Confining the equilibrium size of ²B₃u in three electrons on four charges 5/4 (60° rhombus)

Three electrons move in the continuum around fixed point charges: X(1), X(2), X(3) and X(4) go round a rhombus of side R, whose angle at X(1) is 60°. In atomic units Ĥ = h₁ + h₂ + h₃ + 1/r₁₂ + 1/r₁₃ + 1/r₂₃ + C/R, with h = −∇²/2 − (5/4)/r_X(1) − (5/4)/r_X(2) − (5/4)/r_X(3) − (5/4)/r_X(4). Here C/R is the centres' exact repulsion, so C is 5·(25/16)/1 + (25/16)/1.732 ≈ 8.715. The point group is D2h, with X(1) at (0.87, 0, 0)R, X(2) at (0, 0.50, 0)R, X(3) at (−0.87, 0, 0)R and X(4) at (0, −0.50, 0)R. E(R) is the lowest level in ²B₃u (transforming like x). Where is its minimum, with the shape held fixed?

Bounds are rounded outwards (lower ones down, upper ones up), C is rounded down in the bound for small R, and each chord's constant term comes from its rounded slope. Gaps and the percentage come from the printed numbers, and the gaps are rounded up.

At each size, h is replaced by certified lower bounds on its levels, and 1/r₁₂ by the smaller (Q r₁₂ Q)⁻¹ on a set Q of orbital pairs. That is Bazley's lower bound on E, and it also gives a ρ below the next level. A normalized ψ of K correlated Gaussians gives the upper bound λ, with residual r = (Ĥ − λ)ψ. For a shift c that makes Ĥ + c positive, (Ĥ − E)(Ĥ − ρ)/(Ĥ + c) ≥ 0. This weighted form of Temple's inequality puts E within the gap μ(ρ + c)/(ρ − λ) of λ, for a certified μ ≥ ⟨r|(Ĥ + c)⁻¹|r⟩, rounded up far enough to cover the rounding of λ. An uncertified scan with a small basis locates the well and guides the choice of sizes. At R = 2.25, where ρ = −1.595 and c = 7.927:

K | λ | weighted gap
16 | −2.267 | 0.0272·6.332/0.672 ≤ 0.257
32 | −2.2767 | 0.00996·6.332/0.6817 ≤ 0.0926
64 | −2.2800 | 0.00293·6.332/0.6850 ≤ 0.0271
128 | −2.28106 | 0.000829·6.332/0.68606 ≤ 0.00766

The well's lowest upper bound is U = −2.28106, at R = 2.25. Other sizes, each with its own c, can do with fewer Gaussians where they lie well above that:

R | Bazley | ρ | K | λ | weighted gap | best lower bound L | seconds
0.8 | −0.3885 | 0.642 | 16 | −0.276 | 0.0255·13.249/0.918 ≤ 0.369 | −0.3885 | 22
1.6 | −2.2098 | −1.363 | 128 | −2.15896 | 0.000660·7.091/0.79596 ≤ 0.00588 | −2.16484 | 160
2 | −2.3136 | −1.526 | 128 | −2.26902 | 0.000794·6.517/0.74302 ≤ 0.00697 | −2.27599 | 130
2.25 | −2.3201 | −1.595 | 128 | −2.28106 | 0.000829·6.332/0.68606 ≤ 0.00766 | −2.28872 | 140
2.65 | −2.2960 | −1.791 | 128 | −2.2662 | 0.000843·6.121/0.4752 ≤ 0.0109 | −2.2771 | 130
3.1 | −2.2550 | −1.920 | 128 | −2.2350 | 0.000905·6.169/0.3150 ≤ 0.0178 | −2.2528 | 130
4.1 | −2.1967 | −2.072 | 128 | −2.1845 | 0.000751·6.703/0.1125 ≤ 0.0448 | −2.1967 | 120
4.5 | −2.1892 | −2.107 | 128 | −2.1768 | 0.000612·6.857/0.0698 ≤ 0.0602 | −2.1892 | 120
4.8 | −2.1871 | −2.127 | 128 | −2.1749 | 0.000541·6.958/0.0479 ≤ 0.0786 | −2.1871 | 120
5.2 | −2.1920 | −2.152 | 128 | −2.176 | 0.000416·7.073/0.024 ≤ 0.123 | −2.1920 | 110
5.7 | −2.1893 | −2.164 | 32 | −2.178 | 0.00542·7.208/0.014 ≤ 2.791 | −2.1893 | 21
7.7 | −2.2364 | −2.225 | 64 | −2.216 | no bound | −2.2364 | 38

Scaling lengths by R turns R²Ĥ into a kinetic energy plus R times a fixed potential, so R²E is concave and lies above its chords. Between sizes a and b, R²(E − U) is therefore at least its own chord less |U|(R − a)(b − R). Give each size with L > U the reach w = R√((L − U)/|U|), rounded down. By Cauchy–Schwarz, E stays above U between two sizes whose reaches add up to more than the step between them:

R | L − U | w | w + next w, against the step
0.8 | 1.89256 | 0.728 | 1.089 > 0.8
1.6 | 0.11622 | 0.361 | 0.4552 > 0.4
2 | 0.00507 | 0.0942 | —
2.25 | −0.00766 | no reach | —
2.65 | 0.00396 | 0.11 | 0.455 > 0.45
3.1 | 0.02826 | 0.345 | 1.133 > 1
4.1 | 0.08436 | 0.788 | 1.691 > 0.4
4.5 | 0.09186 | 0.903 | 1.877 > 0.3
4.8 | 0.09396 | 0.974 | 1.994 > 0.4
5.2 | 0.08906 | 1.02 | 2.16 > 0.5
5.7 | 0.09176 | 1.14 | 2.21 > 2
7.7 | 0.04466 | 1.07 | —

For small R, uniting the centres and dropping the electrons' repulsion (1s² 2s, charge 5) gives E ≥ −28.125 + 8.7146/R, which is at least 0.92 up to R = 0.3. Its reach there is 0.355, and 1.083 > 0.5 joins it to R = 0.8. Over R ≤ 7.7, then, E is lowest between R = 2 and 2.65 (±14%), which proves a local minimum. The chords there, rounded down to R²E ≥ 10.75752 − 9.93074R and 13.18749 − 11.01073R, keep E above −2.2919 and −2.2984, so that minimum is in [−2.2984, −2.28106]. E is at least −2.1871 at R = 4.8 and down to −2.216 or less at 7.7, so a barrier separates the well from the latter size. Scaling a trial function of kinetic energy T from its own size a gives E(R) ≤ T(a/R)² + (λ − T)(a/R). That is weakest between R = 5.7 and 7.7, where T = 2.2708 and 2.3389, and keeps E below −2.142 all the way. So the barrier is between 0.09396 and 0.1564 high. The minimum is at least 0.0453 above separated centres with one 1s electron on a charge 5/4, one 1s electron on another charge 5/4 and one 1s electron on another charge 5/4 (−25/32 − 25/32 − 25/32 = −2.34375). Bazley's bounds alone first exceed U at R = 1.6 and 3.1, going outwards.